Density-matrix bounds for ClAlS as the Al–S bond stretches, (8e, 8o)

The model geometry is linear, with these bond lengths in Å: Al–S 2.00; Al–Cl 2.07. From there Al–S is set to r = 1.7, 2, 2.4, 2.9, 3.4, 4 and 5 Å, the pieces moving rigidly. At each point H is the Coulomb Hamiltonian of 8 electrons in the 8 natural orbitals of a ¹A₁ CASSCF/cc-pVDZ solution, with 19 inner orbitals (11 a₁, 4 b₁, 4 b₂) kept full. This finite model is defined by its integrals in double precision, and its lower bounds say nothing about the continuum.

Orbitals at 2 Å (C2v labels; main atomic weights; outer means beyond the valence shells):
1 (a₁): σ(Al–Cl); Cl 3p 65%, Al 3p 13%
2 (b₁), 3 (b₂): π(Al–S); S 3p 83%, Al 3p 16%
4 (a₁): σ(Al–S); S 3p 66%, Al 3s 15%
5 (b₁), 6 (b₂): π*(Al–S); Al 3p 49%, S 3p 15%, non-valence 34%
7 (a₁): σ*(Al–S, Al–Cl); Al 3s 43%, S 3p 24%, non-valence 24%
8 (a₁): partly outer σ

E(r) is H's lowest singlet eigenvalue, in millihartree (mEh) from −1099.047 hartree. The correlation energy will mean its depth below the restricted Hartree–Fock solution of H that is reached from Φ, the closed-shell determinant of these orbitals with most weight in that state. How do the lower bounds hold up along this path, and do MP2 or coupled cluster fall below them?

Energy bounds are rounded outwards (lower ones down, upper ones up), and MP2, CCSD and CCSD(T) energies towards E. The bounds' gaps, and the percentages that follow, come from the printed numbers.

⟨H⟩ is linear in the one- and two-electron density matrices (the moments), so its minimum under conditions that every state obeys is a lower bound, here certified in interval arithmetic. The minimizing moments are called the optimum. With annihilators a, occupations n = a†a and their total N, ⟨B†B⟩ ≥ 0 for any linear combination B of monomials aa (D), a†a† (Q) or a†a (G). For aaa (T1) or a†aa (T2), the three-electron terms cancel in ⟨B†B + BB†⟩ ≥ 0. The moments are spin-invariant, and obey the sum rules ⟨X(N − 8)⟩ = ⟨XS_z⟩ = 0 for X = 1 or a†a.

Full CI gives the trial state Ψ (¹A₁), which is numerically exact, so the gaps below are the lower bounds' own slack.
r | natural occupations | weight of Φ | correlation energy | E ≤
1.7 Å | 1.99 1.98 1.98 1.97 0.03 0.03 0.02 0.01 | 0.96 | 61.2 | 9.600
2 Å | 1.99 1.97 1.97 1.96 0.03 0.03 0.03 0.01 | 0.95 | 69.6 | −69.589
2.4 Å | 1.99 1.96 1.96 1.93 0.07 0.04 0.04 0.01 | 0.92 | 79.3 | −33.553
2.9 Å | 1.99 1.94 1.94 1.87 0.14 0.06 0.06 0.01 | 0.88 | 70.1 | 41.586
3.4 Å | 1.99 1.88 1.82 1.82 0.36 0.06 0.06 0.01 | 0.76 | 52.6 | 82.831
4 Å | 1.99 1.89 1.71 1.71 0.59 0.06 0.06 0.01 | 0.66 | 59.2 | 88.296
5 Å | 1.99 1.88 1.67 1.67 0.65 0.06 0.06 0.01 | 0.63 | 62.4 | 89.063

Lower bounds, with each gap as a share of the correlation energy:
r | DQ | DQG | DQG+T1 | DQG+T1+T2
1.7 Å | −239 (406%) | 3.99 (9.2%) | 8.392 (2.0%) | 9.473 (0.21%)
2 Å | −374 (437%) | −76.31 (9.7%) | −71.409 (2.6%) | −69.824 (0.34%)
2.4 Å | −409 (473%) | −41.51 (10%) | −36.55 (3.8%) | −34.039 (0.61%)
2.9 Å | −443 (691%) | 30.76 (15%) | 36.16 (7.7%) | 40.745 (1.2%)
3.4 Å | −600 (1298%) | 73.10 (19%) | 76.89 (11%) | 81.922 (1.7%)
4 Å | −719 (1364%) | 85.44 (4.8%) | 87.013 (2.2%) | 88.207 (0.15%)
5 Å | −857 (1516%) | 87.704 (2.2%) | 88.689 (0.60%) | 89.051 (0.019%)
mean seconds | 0.1 | 0.2 | 0.4 | 2.3

Next is the DQG optimum, uncertified. An eigenvalue is the least value of a condition's mean square over B with coefficients of norm 1 (– if above −10⁻⁵). At 3.4 Å, 4 Å and 5 Å another singlet is so close that the optimum may resemble a mixture of states.
r | DQG gap | largest difference from Ψ's occupations | T1 eigenvalue | T2 eigenvalue | gap closed by T1
1.7 Å | 5.61 | 0.0065 | −0.0068 | −0.010 | 78%
2 Å | 6.721 | 0.0091 | −0.0093 | −0.013 | 73%
2.4 Å | 7.957 | 0.014 | −0.010 | −0.014 | 62%
2.9 Å | 10.826 | 0.034 | −0.014 | −0.018 | 50%
3.4 Å | 9.731 | 0.084 | −0.014 | −0.027 | 39%
4 Å | 2.856 | 0.039 | −0.011 | −0.023 | 55%
5 Å | 1.359 | 0.057 | −0.021 | −0.032 | 72%

At 2 Å, Ψ has the leading weights |22220000⟩ 0.946, |21211010⟩ 0.0084, |22110110⟩ 0.0084 (digits are occupations of that point's natural orbitals, in order). The DQG optimum violates T2, for example on orbitals 2 [π(Al–S)], 4 [σ(Al–S)], 5 [π*(Al–S)] and 7 [σ*(Al–S, Al–Cl)]. Take B₁ = a†₅↓a₅↑a₄↑ and B₂ = a†₇↓a₅↑a₂↑ (braces are anticommutators).
rounded mean of | Ψ | DQG
{B₁†, B₁} = n₄↑n₅↑(1−n₅↓) + (1−n₄↑)(1−n₅↑)n₅↓ = n₅↓ + n₄↑n₅↑ − n₄↑n₅↓ − n₅↑n₅↓ | 0.0090 | 0.0072
{B₂†, B₂} = n₂↑n₅↑(1−n₇↓) + (1−n₂↑)(1−n₅↑)n₇↓ | 0.0038 | −0.0008
{B₁†, B₂} = −[n₅↑ + (1−n₅↑)]a†₄↑a†₇↓a₅↓a₂↑ = −a†₄↑a†₇↓a₅↓a₂↑ | 0.0038 | 0.0060
The last column's −0.0008 for B₂ is already impossible, and the cross term makes it worse. For B = B₁ − B₂, ⟨B†B + BB†⟩ = 0.0072 − 0.0008 − 2×0.0060 = −0.0056, against 0.0052 in Ψ. Alone, this 2×2 block gives E ≥ −76.03, closing 4.2% of the gap.

That optimum also violates T1, for example on orbitals 2 [π(Al–S)], 4 [σ(Al–S)], 5 [π*(Al–S)] and 7 [σ*(Al–S, Al–Cl)]. Take B₁ = a₇↑a₅↓a₂↑ and B₂ = a₇↓a₇↑a₄↑.
rounded mean of | Ψ | DQG
{B₁†, B₁} = n₂↑n₅↓n₇↑ + (1−n₂↑)(1−n₅↓)(1−n₇↑) = 1 − n₂↑ − n₅↓ − n₇↑ + n₂↑n₅↓ + n₂↑n₇↑ + n₅↓n₇↑ | 0.0089 | 0.0105
{B₂†, B₂} = n₄↑n₇↑n₇↓ + (1−n₄↑)(1−n₇↑)(1−n₇↓) | 0.0077 | −0.0010
{B₁†, B₂} = −[n₇↑ + (1−n₇↑)]a†₂↑a†₅↓a₇↓a₄↑ = −a†₂↑a†₅↓a₇↓a₄↑ | 0.0038 | 0.0060
The last column's −0.0010 for B₂ is already impossible, and the cross term makes it worse. For B = B₁ − 2B₂, ⟨B†B + BB†⟩ = 0.0105 − 4×0.0010 − 4×0.0060 = −0.0175, against 0.0245 in Ψ. Alone, this 2×2 block gives E ≥ −76.14, closing 2.5% of the gap.

At 2.9 Å, where the DQG gap is largest in mEh, Ψ has the leading weights |22220000⟩ 0.877, |22202000⟩ 0.025, |22111010⟩ 0.024. The DQG optimum violates T2, for example on orbitals 2 [S 3pπ] and 6 [π*(Al–S, Al–Cl)]. For B = a†₆↓a₆↑a₂↑, {B†, B} = n₂↑n₆↑(1−n₆↓) + (1−n₂↑)(1−n₆↑)n₆↓ = n₆↓ + n₂↑n₆↑ − n₂↑n₆↓ − n₆↑n₆↓ has the mean 0.004 in Ψ, but −0.003 in that optimum. Alone, this inequality gives E ≥ 30.81, closing 0.5% of the gap.

That optimum also violates T1, for example on orbitals 2 [S 3pπ], 4 [σ(Al–S)] and 6 [π*(Al–S, Al–Cl)]. Take B₁ = a₆↓a₄↑a₂↑ and B₂ = a₆↑a₄↓a₂↑.
rounded mean of | Ψ | DQG
{B₁†, B₁} = n₂↑n₄↑n₆↓ + (1−n₂↑)(1−n₄↑)(1−n₆↓) = 1 − n₂↑ − n₄↑ − n₆↓ + n₂↑n₄↑ + n₂↑n₆↓ + n₄↑n₆↓ | 0.0103 | 0.0099
{B₂†, B₂} = n₂↑n₄↓n₆↑ + (1−n₂↑)(1−n₄↓)(1−n₆↑) | 0.0036 | 0.0002
{B₁†, B₂} = [n₂↑ + (1−n₂↑)]a†₄↑a†₆↓a₆↑a₄↓ = a†₄↑a†₆↓a₆↑a₄↓ | 0.0041 | 0.0059
In the last column the cross term's size exceeds the Cauchy–Schwarz limit √(0.0099×0.0002) = 0.0014. For B = B₁ − 2B₂, ⟨B†B + BB†⟩ = 0.0099 + 4×0.0002 − 4×0.0059 = −0.0129, against 0.0083 in Ψ. Alone, this 2×2 block gains next to nothing.

At 5 Å, Ψ has the leading weights |22220000⟩ 0.633, |22022000⟩ 0.153, |22202000⟩ 0.153. The DQG optimum violates T2, for example on orbitals 2 [σ on Al] and 5 [S 3pσ]. Take B₁ = a†₅↓a₅↑a₂↑ and B₂ = a†₂↓a₅↑a₂↑.
rounded mean of | Ψ | DQG
{B₁†, B₁} = n₂↑n₅↑(1−n₅↓) + (1−n₂↑)(1−n₅↑)n₅↓ = n₅↓ + n₂↑n₅↑ − n₂↑n₅↓ − n₅↑n₅↓ | 0.000 | 0.061
{B₂†, B₂} = n₂↑(1−n₂↓)n₅↑ + (1−n₂↑)n₂↓(1−n₅↑) | 0.000 | 0.008
{B₁†, B₂} = −[n₂↑n₅↑ − (1−n₂↑)(1−n₅↑)]a†₂↓a₅↓ = (1 − n₂↑ − n₅↑)a†₂↓a₅↓ | 0.000 | 0.049
In the last column the cross term's size exceeds the Cauchy–Schwarz limit √(0.061×0.008) = 0.022. For B = B₁ − B₂, ⟨B†B + BB†⟩ = 0.061 + 0.008 − 2×0.049 = −0.029, against 0.000 in Ψ. Alone, this 2×2 block, the better of two tried, gives E ≥ 87.720, closing 1.2% of the gap.

MP2, CCSD (iterated from the CISD amplitudes) and CCSD(T) are floating-point values for the same H, on the restricted Hartree–Fock solution that Φ relaxes to.
r | HOMO–LUMO gap (hartree) | MP2 | CCSD | CCSD(T)
1.7 Å | 0.76 | 19.8 | 9.92 | 9.795
2 Å | 0.60 | −60.7 | −68.92 | −69.21
2.4 Å | 0.44 | −22.5 | −31.64 | −32.89
2.9 Å | 0.36 | 70.8 | 44.1 | 42.33
3.4 Å | 0.34 | 113.1 | 83.65 | 83.18
4 Å | 0.30 | 125.5 | 88.97 | 88.64
5 Å | 0.28 | 129.1 | 89.222 | 89.153
All the values shown lie above the upper bounds, and so above E.

One point's lower bound and another's upper bound enclose E(5 Å) − E(2 Å), which the trial energies put at 158.652.
conditions | at least | at most | width over that
DQG | 87.704 − (−69.589) = 157.293 | 89.063 − (−76.31) = 165.373 | 5.1%
DQG+T1 | 88.689 − (−69.589) = 158.278 | 89.063 − (−71.409) = 160.472 | 1.4%
DQG+T1+T2 | 89.051 − (−69.589) = 158.64 | 89.063 − (−69.824) = 158.887 | 0.16%
DQG proves that 2 Å is the lowest of these points in this orbital space, whereas DQ cannot rule out 1.7 Å, 2.4 Å, 2.9 Å, 3.4 Å, 4 Å or 5 Å.